¹²⁵Sn in the d5/2–g7/2–s1/2–d3/2–h11/2 shell model with a surface delta force

¹²⁵Sn is modelled as 25 neutrons outside an inert ¹⁰⁰Sn core, in the finite basis of the orbits 1d5/2, 0g7/2, 2s1/2, 1d3/2 and 0h11/2 at ε = 0, 0.2, 2.4, 2.6 and 3 MeV. They interact only through the surface delta force −4πA δ(Ω₁₂), with all radial integrals set to 1 and A = 0.25 MeV. Bound the ground-state energy E, the lowest of 215,897 levels.

Bounds are rounded outwards (lower ones down, upper ones up). Gaps come from the printed numbers.

Some diagonal elements of the interaction V, in MeV:
s1/2–s1/2, J = 0: −0.25
s1/2–d3/2, J = 1, 2: 0, −0.20
s1/2–h11/2, J = 5, 6: −0.27, 0
d3/2–d3/2, J = 0, 2: −0.50, −0.10
d3/2–h11/2, J = 4…7: 0, −0.10, 0, −0.32
h11/2–h11/2, J = 0, 2, 4, 6, 8, 10: −1.50, −0.37, −0.20, −0.12, −0.08, −0.05
Between J = 0 pairs in d5/2, g7/2, s1/2, d3/2, h11/2, V ≈ [−0.75, −0.87, −0.43, −0.61, −1.06; −0.87, −1.00, −0.50, −0.71, −1.22; −0.43, −0.50, −0.25, −0.35, −0.61; −0.61, −0.71, −0.35, −0.50, −0.87; −1.06, −1.22, −0.61, −0.87, −1.50].

Average over all determinants of (d5/2)⁶ (g7/2)⁸ (s1/2)² (d3/2)⁴ (h11/2)⁵. Pair counts times means of the unrounded V are 15·(−0.150) for d5/2–d5/2, 48·(−0.125) for d5/2–g7/2, 12·(−0.125) for d5/2–s1/2, 24·(−0.125) for d5/2–d3/2, 30·(−0.125) for d5/2–h11/2, 28·(−0.143) for g7/2–g7/2, 16·(−0.125) for g7/2–s1/2, 32·(−0.125) for g7/2–d3/2, 40·(−0.125) for g7/2–h11/2, 1·(−0.250) for s1/2–s1/2, 8·(−0.125) for s1/2–d3/2, 10·(−0.125) for s1/2–h11/2, 6·(−0.167) for d3/2–d3/2, 20·(−0.125) for d3/2–h11/2 and 10·(−0.136) for h11/2–h11/2. With Σε = 31.8, this centroid gives E ≤ −7.06.

H is the sum over 300 pairs of V + (ε₁ + ε₂)/24, whose lowest eigenvalues are at least −3.866 (J = 0⁺), −1.911 (J = 2⁺), −1.080 (J = 4⁺), −0.574 (J = 3⁻) and −0.544 (J = 5⁻). So E ≥ 300·(−3.866) ≥ −1159.80. By Sasaki's bound one pair state holds at most (25 − 1)/2 = 12 pairs, so filling the multiplets gives E ≥ 12·(−3.866) + 60·(−1.911) + 108·(−1.080) + 84·(−0.574) + 36·(−0.544) ≥ −345.50.

Minimizing ⟨H⟩ over two-body density matrices that obey necessary conditions gives a lower bound. Coupled to good angular momentum, the matrix has 160 entries. D, Q and G require ⟨O†O⟩ ≥ 0 for O = aa, a†a† and a†a, and T1 and T2 require ⟨O†O + OO†⟩ ≥ 0 for a†a†a† and a†a†a, in blocks labelled by the rank and parity of O. Where a row's optimum clearly violates a block not yet imposed, one is named.
conditions | blocks, largest size | E ≥ | gap | violated eigenvalue | time
D | 17, 9 | −1159.73 | 25345% | G(1⁺): −19 | 60 ms
DQ | 34, 9 | −79.81 | 1506% | G(1⁺): −1.3 | 0.1 s
DG | 37, 14 | −13.78 | 48% | Q(0⁺): −0.55 | 0.2 s
DQG | 54, 14 | −13.15 | 34% | T2(7/2⁻): −0.044 | 0.3 s
+T1 | 81, 37 | −13.15 | 34% | T2(7/2⁻): −0.044 | 1 s
+T2 | 112, 118 | −13.04 | 32% | – | 14 s
From above, Hartree–Fock (1 s) gives −7.62 and diagonalization in the better parity sector (107,600 states, 36 s) gives −11.59. So −13.04 ≤ E ≤ −11.59 MeV, with the lower bound from the +T2 row, whose own certificate isn't printed. Gaps to that upper bound are shares of 4.53 MeV, the trial state's gain below the centroid.

In the trial state, the DQG certificate's squares make up its gap of 1.56 MeV (G 94%, Q 6%). Of its 20 G blocks, these matter most. Listed, from unrounded values, are the lowest eigenvalue at the DQ optimum, the MeV lost if the block is dropped, its squares' value in the trial state, and the main transitions in its leading square.
block | eigenvalue | loss | value | transitions
(1⁺) | −1.33 | 1.1 | 0.24 | 23% d5/2→d5/2, 22% g7/2→d5/2, 22% h11/2→h11/2
(3⁺) | −1.33 | 0.51 | 0.19 | 19% s1/2→g7/2, 14% g7/2→g7/2, 12% g7/2→d5/2
(6⁻) | −1.29 | 0.079 | 0.10 | 42% h11/2→d5/2, 24% h11/2→s1/2, 11% s1/2→h11/2
(4⁻) | −1.29 | 0.066 | 0.16 | 35% h11/2→d3/2, 22% d3/2→h11/2, 21% h11/2→d5/2
(2⁻) | −1.05 | 0.061 | 0.05 | 90% h11/2→g7/2, 10% g7/2→h11/2
(7⁺) | −1.33 | 0.053 | 0.17 | 89% h11/2→h11/2, 11% g7/2→g7/2
(3⁻) | −1.05 | 0.048 | 0.07 | 64% h11/2→d5/2, 27% h11/2→g7/2, 6% d5/2→h11/2
(5⁺) | −1.33 | 0.048 | 0.20 | 32% d3/2→g7/2, 22% g7/2→g7/2, 19% h11/2→h11/2

The orbits' occupations (uncertified), and the number of pairs in the fullest J = 0 state, with I the total spin:
optimum | d5/2 | g7/2 | s1/2 | d3/2 | h11/2 | pairs | ⟨I²⟩
DQ | 5.02 | 6.65 | 1.52 | 3.01 | 8.80 | 21.54 | −741.7
DQG | 5.76 | 7.65 | 1.59 | 2.99 | 7.00 | 2.97 | 0.01
+T1 | 5.76 | 7.65 | 1.59 | 2.99 | 7.00 | 2.97 | 0.01
+T2 | 5.76 | 7.65 | 1.57 | 2.94 | 7.08 | 2.98 | 0.2
Hartree–Fock | 5.99 | 7.98 | 1.80 | 3.32 | 5.91 | 1.00 | 47.2
diagonalization | 5.80 | 7.71 | 1.60 | 3.00 | 6.89 | 2.44 | 35.8
The +T2 optimum is still no state, as an odd number of nucleons has ⟨I²⟩ ≥ 3/4.

With ⟨H⟩ ≤ −11.59 added, the last rung proves that the lowest state has, on average, 4.84 to 6.00 nucleons in d5/2, 6.57 to 8.00 in g7/2, 0.25 to 2.00 in s1/2, 1.08 to 4.00 in d3/2 and 5.34 to 9.21 in h11/2.